Is there a complete gap above band 3 of a hexagonal lattice with plane group p31m?

An atom in the infinite continuum has H = −∇² + V with

V = 1.5 [cos x + cos y + cos(x − y)] + 1.5 [sin(2x − y) − sin(x − 2y) − sin(x + y)] + 0.8 [sin(3x − 2y) + sin(3x − y) − sin(2x − 3y) − sin(2x + y) − sin(x − 3y) − sin(x + 2y)].

The coordinates are the phases bᵢ·r of the cell's reciprocal basis, so ∇² = ∂x² + ∂x∂y + ∂y², with energies in units of ħ²b₁²/2m. Reciprocal vectors G = (h, j) have integer entries, and |G|² = h² + hj + j². Bound Δ = min E₄(k) − max E₃(k), over the whole Brillouin zone of the primitive cell.

Bounds are rounded outwards (lower ones down, upper ones up), and squared distances are rounded up. Percentages and bounds on Δ come from the printed numbers, unless marked “before rounding” or “by slope”.

Term by term V ≥ −(1.5×3 + 1.5×3 + 0.8×6) = −13.8, and subdividing the cell proves V ≥ v = −4.91. Treated as separate oscillators (uncertified), the wells give no gap above band 3, to the digits shown.

well at (in units of π) | per primitive cell | V | curvatures κ | quanta √(2κ) | lowest level
(0, 0.55) | 3 | −4.91 | 13.4, 13.6 | 5.18, 5.22 | 0.29
(2/3, 4/3) | 2 | −2.25 | 1.13, 1.13 | 1.50, 1.50 | −0.75

Symmetry and time reversal leave 1/12 of the zone, a triangle with corners Γ = (0, 0), M = (1/2, 0) and K = (1/3, 1/3), where |k|² ≤ 1/3. Plane waves up to a cutoff give upper bounds. On the rest H(k) ≥ d(G) = (|G| − |k|max)² − 4.91. If every d exceeds −0.1, subtracting Σ V|G⟩⟨G|V/(d + 0.1) over them (Schur) gives a lower matrix, whose levels below −0.1 are lower bounds at every k. Where a coarse search puts the edges, the two matrices give:

G² up to | waves | least d | E₃ at Γ | E₄ at Γ
3 | 13 | (√4 − 0.577)² − 4.91 ≈ −2.9 | ≤ −0.565, no lower bound | ≤ −0.499, no lower bound
4 | 19 | (√7 − 0.577)² − 4.91 ≈ −0.6 | ≤ −0.746, no lower bound | ≤ −0.621, no lower bound
13 | 55 | (√16 − 0.577)² − 4.91 ≈ 6.8 | [−1.001, −0.977] | [−0.6508, −0.6488]
27 | 97 | (√28 − 0.577)² − 4.91 ≈ 17.3 | [−0.98889, −0.98793] | [−0.64979, −0.64968]
49 | 187 | (√52 − 0.577)² − 4.91 ≈ 39.1 | [−0.988522, −0.988518] | [−0.649747, −0.649746]

With 187 waves, the symmetry points and corners show that Δ ≤ −0.649 + 0.989 = 0.34:

k | levels for V = 0 | lower bands, roughly | E₃ | E₄
Γ | 0, 1 (×6) | −1.45, −0.99 | [−0.989, −0.988] | [−0.650, −0.649]
M | 1/4 (×2), 3/4 (×2) | −1.35, −1.22 | [−1.001, −1.000] | [−0.368, −0.367]
K | 1/3 (×3), 4/3 (×3) | −1.29, −1.29 | [−1.008, −1.007] | [−0.249, −0.248]

In between, use that H(k) − |k|² is affine in k. Cut the domain into six cells and freeze the three lowest states of each centre. Their top Ritz value is at least E₃ and convex in k, so the corners prove E₃ ≤ −0.956:

corners | top Ritz value there
Γ, (1/8, 0), (1/12, 1/12) | −0.964, −0.985, −0.984
(1/12, 1/12), (1/4, 0), (1/6, 1/6) | −0.979, −0.977, −0.985
(1/8, 0), (1/4, 0), (1/12, 1/12) | −0.986, −0.984, −0.979
(1/6, 1/6), (1/3, 1/12), K | −0.975, −0.980, −0.966
(1/4, 0), M, (1/6, 1/6) | −0.981, −0.963, −0.964
(1/3, 1/12), M, K | −0.987, −0.967, −0.956

For E₄, cut the domain afresh, and in each cell add to the lower matrix a large multiple of the projector on the centre's three lowest states. That has rank three, so the least eigenvalue μ is still at most E₄. For any point c, μ − |k − c|² is concave in k, so its least value at the corners bounds the whole cell. With rounded entries this gives E₄ ≥ −0.661:

corners | μ there | c | squared distance to c | least difference
Γ, (1/8, 0), (1/24, 1/24) | −0.661, −0.616, −0.636 | Γ | 0, 0.016, 0.006 | −0.661
(1/24, 1/24), (1/8, 0), (1/12, 1/12) | −0.638, −0.611, −0.598 | (1/24, 1/24) | 0, 0.006, 0.006 | −0.638
(1/12, 1/12), (1/4, 0), (1/6, 1/6) | −0.602, −0.527, −0.488 | (1/12, 1/12) | 0, 0.021, 0.021 | −0.602
(1/8, 0), (1/4, 0), (1/12, 1/12) | −0.610, −0.522, −0.603 | (1/8, 0) | 0, 0.016, 0.006 | −0.610
(1/6, 1/6), M, K | −0.492, −0.406, −0.280 | (1/6, 1/6) | 0, 0.084, 0.084 | −0.492
(1/4, 0), M, (1/6, 1/6) | −0.520, −0.373, −0.504 | (0.24, 0.02) | 0.001, 0.063, 0.017 | −0.521

Conversely, E₃ ≥ −0.988522 at Γ and E₄ ≤ −0.649746 there too, so Δ ≤ 0.338776. The slack is the distance to that, as a share of its size. Now bisect the worst cell repeatedly, each half keeping its parent's bound if that is better. Here the corner values and distances aren't rounded. For comparison, the last column uses only that √(E + 4.91) has slope at most 1 in k, with at least as many cells.

cells | max E₃ ≤ | min E₄ ≥ | Δ ≥ | slack | time | Δ ≥, by slope
1 + 1 | −0.806 | −0.743 | 0.063 | 81% | 63 ms | −2.275
6 + 6 | −0.956 | −0.661 | 0.295 | 13% | 0.4 s | −0.728
24 + 24 | −0.9850 | −0.6498 | 0.3352 | 1.1% | 1.7 s | −0.146
100 + 24 | −0.988502 | −0.649747 | 0.338755 | 0.0062% | 2.8 s | 0.144

So 0.338755 ≤ Δ ≤ 0.338776, and the gap is complete. Before rounding, the cutoff's uncertainty in the two levels behind the upper bound makes up 17% of this interval. Discarding the cells whose bounds rule them out puts the maximum within 0.024 of Γ and the minimum within 0.00057 of Γ, up to symmetry.

The same proof at other depths gives:

V scaled by | max E₃ | min E₄ | Δ
0.25 | [0.586, 0.587] | [0.611, 0.612] | [0.024, 0.026]
0.5 | [0.111, 0.112] | [0.203, 0.204] | [0.091, 0.093]
0.75 | [−0.416, −0.413] | [−0.219, −0.218] | [0.194, 0.198]
1 | [−0.988522, −0.988502] | [−0.649747, −0.649746] | [0.338755, 0.338776]